Relaxation rate of a birth–death process with self-repressed production

A count n = 0, 1, 2, … rises by one at rate b(n) = 40/(n + 2) (self-repressed production) and falls by one at rate d(n) = 3n + 10n/(n² + 25) (decay + substrate-inhibited removal). Bound the generator's gap Δ, with no cut-off on n.

Bounds are rounded outwards (lower ones down, upper ones up), and the constant B in Hardy's inequality is rounded up. Percentages come from the printed bounds.

For any observable f, the differences f(n+1) − f(n) decay under a tridiagonal matrix whose row n is −d(n), a(n) = b(n) + d(n+1), −b(n+1). Constants drop out, so its lowest level is Δ. A positive trial vector with successive ratios v(n) gives Chen's Barta-type bound Δ ≥ inf κ(n), κ = a(n) − d(n)/v(n−1) − b(n+1)v(n).
With v = 1, κ = (3n⁶ + 21n⁵ + 231n⁴ + 971n³ + 5798n² + 13840n + 39200)/[(n + 3)(n + 2)(n² + 2n + 26)(n² + 25)], and runs 392/39, 6.64, 5.19, 4.43, 3.98, 3.70, …. Its infimum is the limit n → ∞, so Δ ≥ 3.
With v = 7/6, κ = (9n⁷ + 126n⁶ + 934n⁵ + 7354n⁴ + 24805n³ + 136688n² + 225420n + 641200)/[21(n + 3)(n + 2)(n² + 2n + 26)(n² + 25)], and runs 7.829, 5.455, 4.815, 4.727, 200/41, 5.150, …. Its least value is at n = 3, so Δ ≥ 4.72.

From π(n+1)/π(n) = b(n)/d(n+1), the equilibrium π runs 0.024, 0.140, 0.279, 0.282, 0.174, 0.073, 0.022, 0.0050, …, with median 3. Hardy's inequality gives Δ ≥ 1/(4B), where B is the largest product of a tail's probability and the resistance Σ1/(πb) between it and the median. From the unrounded π, the largest on each side are 0.443 × 0.358 for n ≤ 2 and 0.100 × 1.30 for n ≥ 5. So Δ ≥ 1/(4 × 0.159) ≥ 1.57.

To force κ ≥ x, take p(n) = b(n+1)v(n) from the pivots p(n) = a(n) − x − b(n)d(n)/p(n−1). Long values of b, d and a are shown to five digits, but used unrounded:
n | b | d | a | p at x = 4.9, rounded down | at 5.1, up
0 | 20 | 0 | 304/13 | 18.4 | 18.3
1 | 40/3 | 44/13 | 1742/87 | 12.6 | 12.5
2 | 10 | 194/29 | 338/17 | 9.67 | 9.44
3 | 8 | 168/17 | 860/41 | 7.89 | 7.51
4 | 20/3 | 532/41 | 68/3 | 6.8 | 6.05
5 | 40/7 | 16 | 24.698 | 6.35 | 4.49
6 | 5 | 1158/61 | 997/37 | – | 0.707
7 | 40/9 | 812/37 | 29.343 | – | −113
As p(5) ≥ (5/4)b(6), continue with v = 5/4. Then κ(6 + j) − 4.9 ≥ (6j⁷ + 275j⁶ + 5553j⁵ + 64119j⁴ + 452369j³ + 1929020j² + 4494582j + 4236496)/[10(j + 9)(j + 8)(j² + 14j + 74)(j² + 12j + 61)] ≥ 0, so Δ ≥ 4.9. The pivot −113 shows that a finite block has a level at or below 5.1, so Δ ≤ 5.1.

The same two tests, with x optimized:
pivots kept | tail v | Δ ≥ | Δ ≤ | width over the best upper bound | seconds
2 | 7/6 | 4.72 | 14.8 | 202% | 0.3
3 | 11/9 | 4.74 | 9.94 | 104% | 0.3
5 | 8/7 | 4.979 | 5.99 | 20% | 0.3
7 | 10/9 | 4.9926 | 5.11 | 2.4% | 0.3
9 | 11/10 | 4.99450 | 4.9991 | 0.092% | 0.3
10 | 11/10 | 4.99460 | 4.99527 | 0.013% | 0.3
12 | 11/10 | 4.99462 | 4.99463 | <0.001% | 0.3

So 4.99462 ≤ Δ ≤ 4.99463, a width of under 0.001% of the upper bound. Hardy reaches 31% of that bound, and v = 7/6 reaches 95%. The test function n has ⟨b⟩/Var n ≈ 9.10/1.77, about 1.03 times that bound (uncertified).